A lower bound on the ²D energy of Pt⁷¹⁺ from three moments of the distance between electrons

In Pt⁷¹⁺, N = 7 electrons move around a fixed nucleus of charge Z = 78. In atomic units their nonrelativistic Hamiltonian is H = Σ h_i + Σ 1/r_ij, with h = −½∇² − Z/r and the second sum over the 21 pairs. We bound E, the lowest energy with total spin S = 1/2, orbital angular momentum L = 2 and even parity, in the continuum and not just in a basis set. H conserves those and the z components of S and L, so we fix them all. States and levels of H always mean those of this sector. Working is shown rounded, but the final bounds have been verified in interval arithmetic from the exact integrals. Bounds on E are rounded outwards, and the windows between them come from the printed numbers. Some other working uses unrounded values, so its last digits may not match, and a number printed as zero may only be small.

Shells and pairs
The levels of h are −Z²/2n², which is −3042 for the K shell (1s) and −760.5 for the L shell (2s and 2p). Call everything orthogonal to them external, or X. There h ≥ −Z²/18 = −338.0. The lowest occupation of the shells is K²L⁵, with a one-electron energy of −(13/8)Z² = −9886.5. Its only ²D term comes from the configuration 1s² 2s 2p⁴.

The mean of any function of r₁₂ in a pair state is a combination of the direct and exchange radial integrals F^k and G^k of its k-th Legendre component. For Z = 1 these are:
integral | r₁₂ | 1/r₁₂ | 1/r₁₂²
F⁰(1s,1s) | 35/16 | 5/8 | 2/3
F⁰(1s,2s) | 1007/162 | 17/81 | 0.09007
G⁰(1s,2s) | −896/19683 | 16/729 | 512/10935
F⁰(1s,2p) | 2549/486 | 59/243 | 0.08833
G¹(1s,2p) | −896/2187 | 112/2187 | 256/3645
F⁰(2s,2s) | 2167/256 | 77/512 | 4/105
F⁰(2s,2p) | 2001/256 | 83/512 | 17/420
G¹(2s,2p) | −837/256 | 45/512 | 3/56
F⁰(2p,2p) | 1815/256 | 93/512 | 11/210
F²(2p,2p) | −165/256 | 45/512 | 2/21

They scale as 1/Z, Z and Z². Here are the pair states at Z = 78, with the mean number of pairs that the ²D term has in each.
pair | number | integrals | ⟨r₁₂⟩ | ⟨1/r₁₂⟩ | ⟨1/r₁₂²⟩
1s² ¹S | 1 | F⁰ | 0.02804 | 48.75 | 4056
1s2s ¹S | 1/2 | F⁰ + G⁰ | 0.07911 | 18.08 | 832.8
1s2s ³S | 3/2 | F⁰ − G⁰ | 0.08028 | 14.66 | 263.1
1s2p ¹P° | 2 | F⁰ + (1/3)G¹ | 0.06549 | 20.27 | 679.8
1s2p ³P° | 6 | F⁰ − (1/3)G¹ | 0.06899 | 17.61 | 395.0
2s² ¹S | 0 | F⁰ | 0.1085 | 11.73 | 231.8
2s2p ¹P° | 1 | F⁰ + (1/3)G¹ | 0.08624 | 14.93 | 354.9
2s2p ³P° | 3 | F⁰ − (1/3)G¹ | 0.1142 | 10.36 | 137.6
2p² ¹S | 1/3 | F⁰ + (2/5)F² | 0.08759 | 16.91 | 550.5
2p² ³P | 3 | F⁰ − (1/5)F² | 0.09255 | 12.80 | 202.8
2p² ¹D | 8/3 | F⁰ + (1/25)F² | 0.09056 | 14.44 | 341.9
The pairs 2s² ¹S and 2p² ¹S have the same symmetry. The element between them, −G¹(2s,2p)/√3, is 0.02420 for r₁₂ and −3.958 for 1/r₁₂.

The upper bound
Summed over the pairs, the repulsion is 48.75 + (1/2)·18.08 + (3/2)·14.66 + 2·20.27 + 6·17.61 + 14.93 + 3·10.36 + (1/3)·16.91 + 3·12.80 + (8/3)·14.44 = 354.5, so the hydrogenic state has the energy −9532.0. With Z − q in place of Z in its orbitals, it has −(13/8)(Z² − q²) + 4.545(Z − q). That is least at q = 1.40, and gives E ≤ −9535.1. Hydrogenic orbitals with the separate charges 77.6 for 1s, 76.2 for 2s and 75 for 2p, made orthogonal in order of n, give E ≤ −9537.2.

A first lower bound
Bazley's inequality says that 1/r₁₂ ≥ Π(Π r₁₂ Π)⁻¹Π for any projector Π on pair states. For each pair we may choose Π according to where the other electrons are, since that commutes with everything that acts on the pair. Take Π to project on the KK, KL or LL pair states, whichever makes the number of K electrons 2. The resulting Hamiltonian conserves the occupation of the shells. With two K electrons, each pair within the K and L shells keeps a repulsion of 1/⟨r₁₂⟩. The exception is 2s² ¹S with 2p² ¹S, whose 2 × 2 matrix has to be inverted. That gives them 9.820 and 12.17, with −2.713 between them. All other pairs keep nothing.

In K²L⁵ the repulsion kept is 35.66 + (1/2)·12.64 + (3/2)·12.46 + 2·15.27 + 6·14.49 + 11.60 + 3·8.758 + (1/3)·12.17 + 3·10.81 + (8/3)·11.04 = 282.0, which gives an energy of −9604.5. In K²L⁴X, the K and L electrons must have spin 0 or 1. Of such terms, 1s² 2s² 2p² with 1s² 2p⁴ ³P keeps the least repulsion, 35.66 + 12.64 + 3·12.46 + 15.27 + 3·14.49 + 9.820 + 11.60 + 3·8.758 + 10.81 = 202.9 in 1s² 2s² 2p², likewise 218.8 in 1s² 2p⁴, and −1.6 between them. The lower eigenvalue of that matrix is 202.8. In the same way, each other occupation that occurs in the sector has a floor under its energy.
occupation | one-electron energy ≥ | lowest term | repulsion kept | floor
K²L⁴X | −9464.0 | 1s² 2s² 2p² with 1s² 2p⁴ ³P | 202.8 | −9261.2
K²L³X² | −9041.5 | 1s² 2s² 2p with 1s² 2p³ ²P° | 143.4 | −8898.1
KL⁶ | −7605.0 | – | 0 | −7605.0
KL⁵X | −7182.5 | – | 0 | −7182.5
KL⁴X² | −6760.0 | – | 0 | −6760.0
L⁶X | −4901.0 | – | 0 | −4901.0
L⁵X² | −4478.5 | – | 0 | −4478.5
Of the remaining occupations that symmetry doesn't rule out, K²L²X³ has the lowest floor, −8524.1.
Every floor is higher, so E ≥ −9604.6.

Spending the spare energy
The other occupations have energy to spare, and we can trade it for more repulsion in the lowest one. Write V = 1/r₁₂, W = Π(Π r₁₂ Π)⁻¹Π and Q = 1 − Π. Bazley's inequality loses Δ = ΠVΠ − W. For any operator Y, expanding (1 − r₁₂Y)†V(1 − r₁₂Y) ≥ 0 gives V ≥ Y + Y† − Y†r₁₂Y. With Y = (1 − τ)W + τVΠ, that is V ≥ ΠVΠ − (1 − τ)²Δ + τ(QVΠ + ΠVQ). The last term takes the pair out of Π, and we remove it by completing a square with any κ > 0:
V ≥ ΠVΠ − (1 − τ)²Δ − τ²σ²/κ − κQ, where σ² = ΠV²Π − (ΠVΠ)².
The best τ is Δκ/(Δκ + σ²), which recovers τΔ. In return, a pair that is outside Π now attracts with strength κ. We use this only where the other electrons' shells are those of K²L⁵ less a pair in Π, with its own κ and τ for KK, KL and LL pairs, and keep Bazley's inequality elsewhere.

For example, 1s2p ³P° has Δ = 17.61 − 1/0.06899 = 3.11 and σ² = 395.0 − 17.61² = 85.0. For small κ a class of pairs recovers about κΔ²/σ². Summed over the pairs:
pairs | Δ | σ² | Δ²/σ²
KK | 13.1 | 1679 | 0.10
KL | 34.7 | 1373 | 0.88
LL | 24.8 | 778 | 0.79

Each other occupation pays for every pair whose removal leaves the same shells as removing a pair from K²L⁵. Its spare energy, the height of its floor above −9604.5, has to cover both that payment and the gain in the bound.
occupation | spare energy | payment
K²L⁴X | 343.3 | 2κ_KL + 4κ_LL
K²L³X² | 706.5 | κ_LL
KL⁶ | 2000 | 6κ_KK + 15κ_KL
KL⁵X | 2422 | κ_KK + 5κ_KL
KL⁴X² | 2845 | κ_KL
L⁶X | 4704 | 6κ_KK
L⁵X² | 5126 | κ_KK

The occupation with the least to spare for each payment is K²L⁴X. A unit of its spare energy buys at first 0.88/2 = 0.44 from KL pairs or 0.79/4 = 0.20 from LL pairs. It pays nothing for KK pairs, so only the other occupations limit κ_KK. We optimize the prices in several forms, to two digits, and note which occupation has the least left over.
form | κ_KK | κ_KL | κ_LL | least left over | gain
all equal | 50 | 50 | 50 | K²L⁴X | 38.2
only KK pairs | 330 | 0 | 0 | KL⁶ | 9.4
only KK and KL pairs | 100 | 91 | 0 | KL⁶ | 29.9
only KK and LL pairs | 320 | 0 | 79 | K²L⁴X | 27.1
all free | 160 | 66 | 42 | K²L⁴X | 43.1

The proof
KK pairs: σ²/κ is 1679/160 = 10.5, so take τ = 0.56 ≈ 13.1/(13.1 + 10.5). The loss is 0.44²·13.1 + 0.56²·10.5 = 5.83.
KL pairs: σ²/κ is 1373/66 = 20.8, so take τ = 0.63 ≈ 34.7/(34.7 + 20.8). The loss is 0.37²·34.7 + 0.63²·20.8 = 13.0.
LL pairs: σ²/κ is 778/42 = 18.5, so take τ = 0.57 ≈ 24.8/(24.8 + 18.5). The loss is 0.43²·24.8 + 0.57²·18.5 = 10.6.
So K²L⁵ keeps a repulsion of 354.5 − 29.4 = 325.1, for an energy of −9561.4. After paying, the lowest other floors are −9261.2 − 2·66 − 4·42 = −9561.2 for K²L⁴X, −7605.0 − 6·160 − 15·66 = −9555.0 for KL⁶ and −8898.1 − 42 = −8940.1 for K²L³X².

Result
−9561.5 ≤ E ≤ −9537.2. The window of 24.3 is 6.9% of the hydrogenic state's repulsion, where Bazley's inequality alone left 67.4.